Counting the levels of a sum of inverse powers

In the continuum in three dimensions, H = −∇² + V(r) (ħ = 1, mass ½), with V(r) = −4/r + 2/r^(3/2). For E = −0.05, −0.08 and −0.17, limit the number N(ℓ) of levels below E with angular momentum ℓ, and the total Σ(2ℓ + 1)N(ℓ).

Limits and their constants are rounded outwards to the digits shown (lower ones down, upper ones up), before being turned into whole counts. The tables' limits and the percentages come from the printed numbers.

In t = ln r, N(ℓ) counts the levels of −d²/dt² − q below −λ², where λ = ℓ + ½ and q = r²(E − V). At E = −0.05, q = −2√r + 4r − 0.05r², which peaks at r ≈ 38 and vanishes at 0.252 and 75.4. As q ≤ 67.48 ≤ 8.5², only ℓ ≤ 7 can count (Hardy). Each nodal interval needs its own share of ∫q₊^p dt, where q₊ = max(q, 0) (Bargmann for p = 1, otherwise Glaser–Martin–Grosse–Thirring):
∫q₊ dt ≈ 125.74, times 1/2, gives N ≤ 62.87/λ
∫q₊² dt ≈ 5794.1, times 3/16, gives N ≤ 1087/λ³
∫q₊⁴ dt ≈ 1.8230×10⁷, times 945/8192, gives N ≤ 2103000/λ⁷
Solvable wells in t, with y ∝ r^b, give both limits. Morse's c + A(2y − y²) has ⌈(√A − √(λ² − c))/|b| − ½⌉ levels. A negative count means none. Interval arithmetic proves:
(a) Aimed at ℓ = 5, y = r/38 allows q ≥ −6.68 + 74(2y − y²), so N ≥ ⌈8.102 − √(λ² + 6.68)⌉.
(b) Aimed at ℓ = 0, y = r/35 allows q ≥ −2.18 + 62(2y − y²), so N ≥ ⌈7.374 − √(λ² + 2.18)⌉.
(c) Aimed at ℓ = 0, y = r/38 allows q ≤ 69(2y − y²), so N ≤ ⌈7.807 − λ⌉.
The table has the three integral limits that depend on λ, which are to be rounded down, and the lettered ones, which are to be rounded up. Then come the range that all the limits prove, and the true N from a validated node count.
ℓ | p=1 | p=2 | p=4 | (a) | (b) | (c) | proved | N
0 | 125.8 | 8700 | 270000000 | 5.46 | 5.81 | 7.31 | 6–8 | 7
1 | 41.92 | 323 | 124000 | 5.11 | 5.26 | 6.31 | 6–7 | 6
2 | 25.2 | 69.6 | 3450 | 4.50 | 4.47 | 5.31 | 5–6 | 5
3 | 17.97 | 25.4 | 327 | 3.75 | 3.57 | 4.31 | 4–5 | 4
4 | 13.98 | 11.93 | 56.3 | 2.91 | 2.63 | 3.31 | 3–4 | 4
5 | 11.5 | 6.54 | 13.9 | 2.02 | 1.67 | 2.31 | 3 | 3
6 | 9.68 | 3.96 | 4.29 | 1.10 | 0.70 | 1.31 | 2 | 2
7 | 8.39 | 2.58 | 1.58 | 0.16 | −0.27 | 0.31 | 1 | 1
The total, 188, is bracketed by 6 + 18 + 25 + 28 + 27 + 33 + 26 + 15 = 178 and 8 + 21 + 30 + 35 + 36 + 33 + 26 + 15 = 204. For ℓ ≤ 7, Bargmann alone allows 967, and all the integrals 711. Numerically, as λ rises from ½, N drops at λ ≈ 1.13, 2.35, 3.47, 4.55, 5.61, 6.66 and 7.70. These have Σλ ≈ 31.47 and Σλ³ ≈ 1079, which are 50% and 99% of their Lieb–Thirring limits, 62.87 and 1087.

At E = −0.08, q = −2√r + 4r − 0.08r², which peaks at r ≈ 24 and vanishes at 0.253 and 46.3. As q ≤ 40.13 ≤ 6.5², only ℓ ≤ 5 can count. The integrals are about 73.237, 2019.9 and 2252800, so N ≤ 36.62/λ, 378.8/λ³ and 259900/λ⁷.
(a) Aimed at ℓ = 4, y = r/24 allows q ≥ −7.02 + 47(2y − y²), so N ≥ ⌈6.355 − √(λ² + 7.02)⌉.
(b) Aimed at ℓ = 0, y = r/22 allows q ≥ −2.19 + 39(2y − y²), so N ≥ ⌈5.744 − √(λ² + 2.19)⌉.
(c) Aimed at ℓ = 0, y = r/24 allows q ≤ 41(2y − y²), so N ≤ ⌈5.904 − λ⌉.
ℓ | p=1 | p=2 | p=4 | (a) | (b) | (c) | proved | N
0 | 73.3 | 3040 | 33300000 | 3.65 | 4.18 | 5.41 | 5–6 | 5
1 | 24.5 | 113 | 15300 | 3.31 | 3.63 | 4.41 | 4–5 | 4
2 | 14.7 | 24.3 | 426 | 2.71 | 2.83 | 3.41 | 3–4 | 4
3 | 10.5 | 8.84 | 40.4 | 1.96 | 1.94 | 2.41 | 2–3 | 3
4 | 8.14 | 4.16 | 6.96 | 1.13 | 1.006 | 1.41 | 2 | 2
5 | 6.66 | 2.28 | 1.71 | 0.25 | 0.04 | 0.41 | 1 | 1
The total, 87, is bracketed by 5 + 12 + 15 + 14 + 18 + 11 = 75 and 6 + 15 + 20 + 21 + 18 + 11 = 91.

At E = −0.17, q = −2√r + 4r − 0.17r², which peaks at r ≈ 11 and vanishes at 0.256 and 21.0. As q ≤ 16.8 ≤ 4.5², only ℓ ≤ 3 can count. The integrals are about 29.190, 341.83 and 67191, so N ≤ 14.60/λ, 64.10/λ³ and 7751/λ⁷.
(a) Aimed at ℓ = 2, y = r/11 allows q ≥ −4.25 + 21(2y − y²), so N ≥ ⌈4.082 − √(λ² + 4.25)⌉.
(b) Aimed at ℓ = 0, y = r/10 allows q ≥ −1.67 + 17(2y − y²), so N ≥ ⌈3.623 − √(λ² + 1.67)⌉.
(c) Aimed at ℓ = 0, y = r/11 allows q ≤ 17(2y − y²), so N ≤ ⌈3.624 − λ⌉.
ℓ | p=1 | p=2 | p=4 | (a) | (b) | (c) | proved | N
0 | 29.2 | 513 | 993000 | 1.96 | 2.23 | 3.13 | 3–4 | 3
1 | 9.74 | 18.993 | 454 | 1.53 | 1.64 | 2.13 | 2–3 | 2
2 | 5.84 | 4.11 | 12.7 | 0.84 | 0.80 | 1.13 | 1–2 | 1
3 | 4.18 | 1.50 | 1.21 | 0.01 | −0.11 | 0.13 | 1 | 1
The total, 21, is bracketed by 3 + 6 + 5 + 7 = 21 and 4 + 9 + 10 + 7 = 30.